Ground-state bootstrap of a circuit of five Josephson junctions on three islands

Superconducting islands 1, 2 and 3 and the ground, 0, are joined by the junctions 1–0 (area 0.5), 1–2 (flux phase π), 1–3 (area 2), 2–0 (area 0.5) and 3–0. A junction of the default area, 1, has capacitance C and Josephson energy 2, in units of e²/2C. H = 4nᵀc⁻¹n + V, where c is the capacitance matrix in units of C, nⱼ = −i ∂/∂φⱼ counts Cooper pairs, with no cut-off, and
  V = −cos φ₁ − cos φ₂ − 2 cos φ₃ − 4 cos(φ₁ − φ₃) + 2 cos(φ₁ − φ₂).
Bound the ground energy E₀ on both sides.

Bounds, including derived ones, are rounded outwards (lower ones down, upper ones up). Gaps and growth factors come from the printed numbers.

Here c = [3.5, −1, −2; −1, 1.5, 0; −2, 0, 3], so the charging energy is (72n₁² + 96n₁n₂ + 96n₁n₃ + 104n₂² + 64n₂n₃ + 68n₃²)/27. The ground state is invariant under (φ₁, φ₂, φ₃) → (−φ₁, −φ₂, −φ₃). For an angle θ, write i[H, θ] = 2κm with [θ, m] = i, and V′ = i[m, V]. The stationarity of m sin tθ is the recursion 2κt⟨m cos tθ m⟩ = ⟨V′ sin tθ⟩ − ½κt³⟨cos tθ⟩. For instance, at t = 1:
  θ = φ₁: κ = 8/3, m = (3n₁ + 2n₂ + 2n₃)/3, V′ = (3 sin φ₁ + 2 sin φ₂ + 4 sin φ₃ + 4 sin(φ₁ − φ₃) − 2 sin(φ₁ − φ₂))/3
    ⟨m cos θ m⟩ = (3 − 8⟨cos φ₁⟩ − 2⟨cos φ₂⟩ + 4⟨cos φ₃⟩ − 3⟨cos 2φ₁⟩ − 2⟨cos(φ₁ + φ₂)⟩ − 4⟨cos(φ₁ + φ₃)⟩ + 4⟨cos(φ₁ − φ₃)⟩ + 2⟨cos(φ₁ − φ₂)⟩ − 4⟨cos(2φ₁ − φ₃)⟩ + 2⟨cos(2φ₁ − φ₂)⟩)/32
  θ = φ₁ − φ₃: κ = 44/27, m = (6n₁ + 4n₂ − 5n₃)/11, V′ = (6 sin φ₁ + 4 sin φ₂ − 10 sin φ₃ + 44 sin(φ₁ − φ₃) − 4 sin(φ₁ − φ₂))/11
    ⟨m cos θ m⟩ = (594 + 135⟨cos φ₁⟩ + 81⟨cos φ₃⟩ − 242⟨cos(φ₁ − φ₃)⟩ − 54⟨cos(φ₂ − φ₃)⟩ − 81⟨cos(2φ₁ − φ₃)⟩ − 54⟨cos(φ₁ + φ₂ − φ₃)⟩ − 135⟨cos(φ₁ − 2φ₃)⟩ + 54⟨cos(φ₁ − φ₂ − φ₃)⟩ − 594⟨cos(2φ₁ − 2φ₃)⟩ + 54⟨cos(2φ₁ − φ₂ − φ₃)⟩)/968

For a real periodic F, H is the local energy ε = (H exp F)/exp F plus a positive form in the operators ∂ⱼ − ∂ⱼF. Take
  F = 0.2 cos φ₁ + 0.1 cos φ₂ + 0.4 cos φ₃ + 0.9 cos(φ₁ − φ₃) − 0.4 cos(φ₁ − φ₂)
  ∂₁F = −0.2 sin φ₁ − 0.9 sin(φ₁ − φ₃) + 0.4 sin(φ₁ − φ₂)
  ∂₂F = −0.1 sin φ₂ − 0.4 sin(φ₁ − φ₂)
  ∂₃F = −0.4 sin φ₃ + 0.9 sin(φ₁ − φ₃)
  ε = (−1581 − 878 cos φ₁ − 734 cos φ₂ − 1556 cos φ₃ + 72 cos 2φ₁ + 48 cos(φ₁ + φ₂) + 192 cos(φ₁ + φ₃) − 3612 cos(φ₁ − φ₃) + 1052 cos(φ₁ − φ₂) + 26 cos 2φ₂ + 64 cos(φ₂ + φ₃) + 80 cos(φ₂ − φ₃) + 272 cos 2φ₃ + 216 cos(2φ₁ − φ₃) − 96 cos(2φ₁ − φ₂) + 72 cos(φ₁ + φ₂ − φ₃) + 360 cos(φ₁ − 2φ₃) − 128 cos(φ₁ − φ₂ + φ₃) + 56 cos(φ₁ − φ₂ − φ₃) − 112 cos(φ₁ − 2φ₂) + 891 cos(2φ₁ − 2φ₃) − 144 cos(2φ₁ − φ₂ − φ₃) + 320 cos(2φ₁ − 2φ₂))/1350
A sum of squares proves ε ≥ −4.54, so E₀ ≥ −4.54.

At level L, an operator O combines products of up to L of V's exponentials, and of up to L − 1 with one nⱼ. Every state has ⟨O†O⟩ ≥ 0, and the ground state is stationary and has ⟨O†[H, O]⟩ ≥ 0 too. The least and greatest ⟨H⟩ that they allow bound E₀, by exactly checked semidefinite duals. The gap is from the lower bound to the best trial energy, relative to the energy gained from V, −E₀ ≈ 3.88.

L | operators | lower, from ⟨O†O⟩ alone | lower | upper | gap | seconds
1 | 14 | −4.44 | −4.23 | none | 0.090 | 0.08
2 | 78 | −3.925 | −3.8859 | −2.50 | 0.0016 | 11

Trial states give E₀ ≤ −2.33 (a product state) and E₀ ≤ −3.8798 (all |nⱼ| ≤ 9). The bootstrap's upper bound can't pass about −3.55, the ground energy with n shifted by (0, 0.5, 0), whose commutators are the same. With constraints left out at level 2:

restriction | lower | distance from the best trial energy grows by
no new operator uses φ₁ − φ₃ | −3.925 | ×7.4
no new operator uses φ₁ − φ₂ | −3.916 | ×5.9
no new operator uses φ₃ | −3.905 | ×4.1

The constraints bound other means too. The last two columns are uncertified.

mean of | certified at level 2, with ⟨H⟩ ≤ the trial energy | an optimum of ⟨O†O⟩ ≥ 0 at level 1 | product state
cos φ₁ | [0.548, 0.589] | 0.57 | 0.71
cos(φ₁ − φ₂) | [−0.420, −0.366] | −0.49 | −0.074
cos(φ₁ − φ₃) | [0.7776, 0.7851] | 0.78 | 0.52
cos φ₂ | [−0.180, −0.134] | −0.16 | −0.11

The mean of −cos φ₂ is provably positive, so that term is frustrated. O = −0.5 sin φ₁ + 0.5 sin φ₂ − 0.7 sin φ₃ − 0.7 sin(φ₁ − φ₃) − sin(φ₁ − φ₂) has zero mean, ⟨O[H, O]⟩ ≤ 4.75 and ⟨O²⟩ ≥ 1.881, so E₁ − E₀ ≤ 2.526 (diagonalization gives 2.215). With a flux phase of π on junction 1–3 instead, level 2 and a trial state put E₀ in [−3.4750, −3.4673], higher by at least 0.404. Second-order perturbation theory gives −6.70, which is provably too low. The harmonic approximation min V + ½Σω, with min V ≈ −8 and ω ≈ 0.77, 4, 4, gives −3.615, which is provably too high.